The mixture A₃B in a three-dimensional trap, with Coulomb forces

Three bosons A of mass 4 and one particle B of mass 1 move in ℝ³, each with p²/2m + ½mx² (ħ = ω = 1). A pair at distance r has V = 2/r for AA and V = 3/r for AB. E is the ground-state energy.

Bounds, including those on the pairs' levels, are rounded outwards (lower ones down, upper ones up). The gap and its percentage come from the printed numbers.

The total mass is 12 + 1 = 13. Post's identity makes H − 3/2 a sum of pair terms ½wp² + ½kr² + V, with k = mm′/13 and w = (m + m′)²/(13mm′). Bazley's projection certifies their levels.
pair | number | k | w | √(wk) | first order | level ≥
AA | 3 | 16/13 | 4/13 | 0.6154 | 0.9231 + 3.1915 | 3.1087
AB | 3 | 4/13 | 25/52 | 0.3846 | 0.5769 + 3.0278 | 2.4505
So E ≥ 1.5 + 3 × 3.1087 + 3 × 2.4505 = 18.1776.

The internal kinetic energy of A₃ can be reshared, since any normalized mix of pᵢ − P/N, pⱼ − P′/N′ and two species' relative momentum is conjugate to r, with P and P′ their total momenta. A share s from N bosons of total mass M gives like pairs w = 4s/M, and n unlike pairs √w = Σ√(s(N − 1)²/Mn) + √((M + M′)²/13MM′n). A gives 0.927 (was 12/13) to AA and 0.073 (was 1/13) to AB (0.31 s to optimize).
pair | w, rounded down | √(wk) | first order | level ≥
AA | 0.927 × 1/3 ≥ 0.30900 | 0.61669 | 0.9250 + 3.1882 | 3.1099
AB | [√(0.073 × 1/9) + √(13/36)]² ≥ 0.47746 | 0.38329 | 0.5749 + 3.0330 | 2.4493
Now E ≥ 1.5 + 3 × 3.1099 + 3 × 2.4493 = 18.1776.

From above take exp(−½Σar²), with a = 0.49 for AA and 0.093 for AB. A pair has ⟨r²⟩ = (3/2)R and ⟨1/r⟩ = 2/√(πR), where R is its resistance in a network of conductances a. Modes within A have stiffness 3 × 0.49 + 1 × 0.093 = 1.563. Energies are rounded up.
pair | R | (3/4)a(1/m + 1/m′) | (3/4)kR | ⟨V⟩ | all such pairs
AA | 2/1.563 ≈ 1.2796 | 0.1838 | 1.1812 | 1.9951 | 10.0803
AB | (2/3)/1.563 + 1/0.2790 ≈ 4.0108 | 0.0872 | 0.9256 | 1.6903 | 8.1093
With the centre of mass, E ≤ 19.6896.

So 18.1776 ≤ E ≤ 19.6896. The gap 1.5120 is 14% of the trial state's Σ|⟨V⟩| = 11.1, and resharing gained nothing. Gaussians of the unrounded widths overshoot the reshared levels by totals of 0.7425 for AA and 0.7677 for AB, leaving 0.0018 for the trial state's extra kinetic energy and rounding.

Scaling every V gives:
V for AB | A's share to AB | Post | reshared | upper
0.6/r | 0.067 | 9.258 | 9.259 | 9.403
12/r | 0.076 | 39.350 | 39.350 | 45.544